A sum of squares for a Heisenberg magnet on a square with a triangular roof

Site i has spin sᵢ and spin vector Sᵢ (ħ = 1). Enclose the lowest eigenvalue E₀ of
  (a) H = 5S₁·S₂ + 2S₁·S₄ + 5S₁·S₅ + 2S₂·S₃ + 5S₂·S₅ + 5S₃·S₄, with all spins 1/2
  (b) H = 4S₁·S₂ + 4S₁·S₄ + S₁·S₅ + 4S₂·S₃ + S₂·S₅ + 4S₃·S₄, with all spins 1/2

Bounds are rounded outwards (lower ones down, upper ones up). Percentages come from the rounded numbers as printed.

(a) The aim is to write the energy as a constant plus squares A†A, whose means cannot be negative. Write [i j] for 4Sᵢ·Sⱼ. For spins ½, [i j]² = 3 − 2[i j] and [i j][j k] + [j k][i j] = 2[i k]. H is unchanged by the site permutation (1 2)(3 4). Average the ground state over the group that this generates, and write ≃ between operators that then have equal means. Let K = 4H ≃ 5[1 2] + 4[1 4] + 10[1 5] + 5[3 4], and take
  A₁ = 3 + [1 2] + [1 5] + [2 5]
    A₁² = 18 + 6[1 2] + 6[1 5] + 6[2 5] ≃ 18 + 6[1 2] + 12[1 5]
  A₂ = 11 + 2[2 3] + 3[3 4]
    A₂² = 160 + 36[2 3] + 48[3 4] + 12[2 4] ≃ 160 + 36[1 4] + 48[3 4] + 12[1 3]
Let W = 40A₁² + 5A₂², and compare it with the energy term by term:
operator | coefficient in W | in 48K
[1 2] | 40·6 = 240 | 240
[1 4] | 5·36 = 180 | 192
[1 5] | 40·12 = 480 | 480
[3 4] | 5·48 = 240 | 240
[1 3] | 5·12 = 60 | 0
1 | 40·18 + 5·160 = 1520 | 0
So 48K ≃ W − 1520 + 12[1 4] − 60[1 3]. As ⟨W⟩ ≥ 0 and each bracket is −3 or 1, 4E₀ ≥ (−1520 − 36 − 60)/48 = −101/3 ≥ −33.6667.

For an upper bound, take 4a − b, where a = (1,2)(3,4), b = (1,4)(2,3) are products of singlets (↑↓ − ↓↑)/√2, with the free spin up. Between two of them, Sᵢ·Sⱼ is −3/4 or 3/4 times the overlap if their bonds link i to j in an odd or even number of steps, and otherwise 0. So
  ⟨a|H|a⟩ = (3/4)(−5 − 5) = −15/2
  ⟨a|b⟩ = −1/2, ⟨a|H|b⟩ = (−3/8)(−5 − 2 − 2 − 5) = 21/4
  ⟨b|H|b⟩ = (3/4)(−2 − 2) = −3
and ⟨H⟩ = [16·(−15/2) − 8·(21/4) − 3]/[16 − 8·(−1/2) + 1] = −55/7 ≤ −7.8571.

Hence −8.4167 ≤ E₀ ≤ −7.8571, a gap of 7.1% of the trial energy's depth below the spectrum's mean (at 0). Numerically (uncertified) E₀ ≈ −7.9509, so the lower bound has 83% of the slack.

(b) Average as before. Let K = 4H ≃ 4[1 2] + 8[1 4] + 2[1 5] + 4[3 4], and take
  A₁ = 8 + [1 2] + 2[1 4] + [1 5] + [3 4]
    A₁² = 85 + 14[1 2] + 24[1 4] + 14[1 5] + 14[3 4] + 4[2 4] + 2[2 5] + 2[1 2][3 4] + 4[4 5] + 4[1 3] + 2[1 5][3 4] ≃ 85 + 14[1 2] + 24[1 4] + 16[1 5] + 14[3 4] + 8[1 3] + 2[1 2][3 4] + 4[3 5] + 2[1 5][3 4]
  A₂ = 10 − [1 2] + 9[1 3] − [1 5] + 4[2 3] + 5[3 4]
    A₂² = 472 + 50[1 2] + 10[1 3] − 22[1 5] + 30[2 3] + 50[3 4] + 2[2 5] − 10[1 2][3 4] − 18[3 5] + 90[1 4] − 8[1 5][2 3] − 10[1 5][3 4] + 40[2 4] ≃ 472 + 50[1 2] + 50[1 3] − 20[1 5] + 120[1 4] + 50[3 4] − 10[1 2][3 4] − 18[3 5] − 8[1 5][2 3] − 10[1 5][3 4]
Let W = 5A₁² + A₂²:
operator | in W | in 30K
[1 2] | 5·14 + 50 = 120 | 120
[1 4] | 5·24 + 120 = 240 | 240
[1 5] | 5·16 − 20 = 60 | 60
[3 4] | 5·14 + 50 = 120 | 120
[1 3] | 5·8 + 50 = 90 | 0
[1 2][3 4] | 5·2 − 10 = 0 | 0
[3 5] | 5·4 − 18 = 2 | 0
[1 5][3 4] | 5·2 − 10 = 0 | 0
[1 5][2 3] | −8 | 0
1 | 5·85 + 472 = 897 | 0
So 30K ≃ W − 897 − 90[1 3] − 2[3 5] + 8[1 5][2 3]. Thus 4E₀ ≥ (−897 − 90 − 2 − 24)/30 = −1013/30 ≥ −33.7667.

For an upper bound, take the state with
  S₂ + S₄ (spin 1) and S₁ + S₃ (spin 1) coupled to spin 0, with scalar product −2
  S₅ᶻ = 1/2
In a group of sites at its largest spin p, Sᵢ acts as sᵢ/p times the group's spin, and an inner bond gives sᵢsⱼ. A bond between separate factors of the state gives ⟨Sᵢᶻ⟩⟨Sⱼᶻ⟩. This gives ⟨H⟩ = 4·(−1/2) + 4·(−1/2) + 4·(−1/2) + 4·(−1/2) = −8.

Hence −8.4417 ≤ E₀ ≤ −8, a gap of 5.5% of the trial energy's depth below the spectrum's mean (at 0). Numerically E₀ ≈ −8.0167, so the lower bound has 96% of the slack.